9 + 12 unequal charges on the sphere S² with the Coulomb repulsion 1/r

21 classical particles lie on the unit sphere in ℝ³: 9 of kind A with charge q = 1 and 12 of kind B with charge q = 2. A pair at chord distance r has the energy qq′ times 1/r. Enclose the lowest total energy E₀.

Bounds are rounded outwards (lower ones down, upper ones up). Unless stated otherwise, gaps come from the printed bounds.

With t = x·y = 1 − r²/2, two unit charges have f(t) = 1/(2 − 2t)^(1/2). The zonal polynomials of S² are P₁ = t, P₂ = (3t² − 1)/2, P₃ = (5t³ − 3t)/2, P₄ = (35t⁴ − 30t² + 3)/8, … By the addition theorem, Σ_ij z_i z_j P_k(t_ij) ≥ 0 for any weights z.

First take z = q. Then any h = Σ c_k P_k ≤ f with c₁, c₂, … ≥ 0 gives E₀ ≥ [1089c₀ − 57h(1)]/2, as Σq = 33 and Σq² = 57. That is the Delsarte–Yudin problem for M = 363/19 ≈ 19.105 equal particles. If their low multipoles vanished, a particle's partners would have Σ t^j = M⟨t^j⟩ − 1, with the uniform average ⟨t^j⟩, that is −1, 5.3684, −1, 2.8211, −1, 1.7293, … The best h of degree m touches f at the nodes t of their Gauss or Radau rule, with weights w, and proves 28.5 Σ w f. The table uses the unrounded t and w.
m | t (w) | f(t) | lower bound
1 | −0.055 (18.11) | 0.6884 | 355.1
2 | −1 (4.48), 0.255 (13.63) | 0.5000, 0.8194 | 382.0
3 | −0.608 (8.87), 0.476 (9.24) | 0.5576, 0.9765 | 397.9
4 | −1 (1.93), −0.352 (8.98), 0.569 (7.19) | 0.5000, 0.6082, 1.077 | 403.89
5 | −0.804 (4.63), −0.118 (7.67), 0.625 (5.81) | 0.5265, 0.6687, 1.155 | 406.71
6 | −1 (0.9), −0.670 (5.03), −0.025 (6.81), 0.641 (5.37) | 0.5000, 0.5472, 0.6984, 1.180 | 407.30

A single h touches f at the same t for all pairs, whatever their charges. Instead give pairs of the kinds a and b their own h_ab = c_ab + Σ G_k[a, b] P_k ≤ f. If the matrices G_k are positive semidefinite, each multipole term T_k = ½ Σ_ij q_i q_j G_k[a_i, a_j] P_k(t_ij) is nonnegative, and E is a constant plus Σ_pairs qq′(f − h_ab) + Σ T_k. A certificate of degree 4, checked in interval arithmetic, is
h_AA = 0.85199 + 0.6108 P₁ + 0.3896 P₂ + 0.2263 P₃ + 0.0955 P₄
h_AB = 0.84809 + 0.583 P₁ + 0.3531 P₂ + 0.1852 P₃ + 0.067 P₄
h_BB = 0.84159 + 0.5565 P₁ + 0.3201 P₂ + 0.1523 P₃ + 0.0471 P₄
The G_k pass an exact positivity test, with determinants 2.1×10⁻⁵, 3.1×10⁻⁵, 0.00017, 9.1×10⁻⁶. The constant is qq′c_ab for each pair, less ½q² Σ_k G_k[a, a] for each particle:
E₀ ≥ 36 × 0.85199 + 216 × 0.84809 + 264 × 0.84159 − 4.5 × 1.3222 − 24 × 1.076 = 404.26494.

Semidefinite programs give the best certificates. The middle columns are the dual optimum's nearest shell with at least 0.05 partners, as t (partners), and are uncertified.
degree | A around A | A around B | B around B | lower bound | seconds
1 | −0.009 (8) | −0.041 (9) | −0.073 (11) | 355.2 | 0.08
2 | 0.32 (6.69) | 0.276 (6.49) | 0.229 (8.44) | 382.1 | 0.1
4 | 0.662 (4.36) | 0.597 (2.97) | 0.526 (4.83) | 404.30 | 0.2
6 | 0.773 (2.22) | 0.682 (2.38) | 0.578 (3.75) | 408.182 | 0.3
8 | 0.782 (0.73) | 0.692 (3.05) | 0.575 (3.14) | 408.346 | 0.4
13 | 0.775 (0.48) | 0.692 (3.19) | 0.591 (2.76) | 408.436 | 0.8
22 | 0.774 (0.52) | 0.692 (3.17) | 0.591 (2.77) | 408.438 | 1.4

The best of 800 numerical descents (point group C1) has its nearest pairs in these ranges (up to four in a row).
pairs | t (partners) | energy of all such pairs
A around A | 0.79 to 0.76 (1.56), 0.31 to 0.16 (1.56), 0.01 to −0.12 (1.78), −0.37 to −0.58 (2.22) | 29.5652
A around B | 0.73 to 0.64 (2.5), 0.31 to −0.25 (3.5), −0.43 to −0.77 (2), −0.84 to −0.99 (1) | 176.9333
B around B | 0.64 to 0.51 (3.17), 0.43 (0.17), 0.12 to −0.34 (4.33), −0.42 to −0.46 (0.33) | 202.0832
So 408.438 ≤ E₀ ≤ 408.582. Relative to the correlation energy (the 107.4 saved over random positions), the gap is 1.2% with a single h of degree 6, and with matrices 50% at degree 1, 25% at 2, 4.0% at 4, 0.37% at 6, 0.22% at 8, 0.14% at 13 and 0.13% at 22.

From unrounded values, the last gap comes from f − h on BB pairs (20%), f − h on AB pairs (16%), T₈ (11%), T₉ (8%) and other terms, each no larger (45% in all). In the degree-22 certificate, the top eigenvectors of G₁, G₂, …, times the charges, weight a B 1.86, 1.72, 1.54, 1.31, 1.03, 0.67, 0.17 times as much as an A, against the charge ratio 2.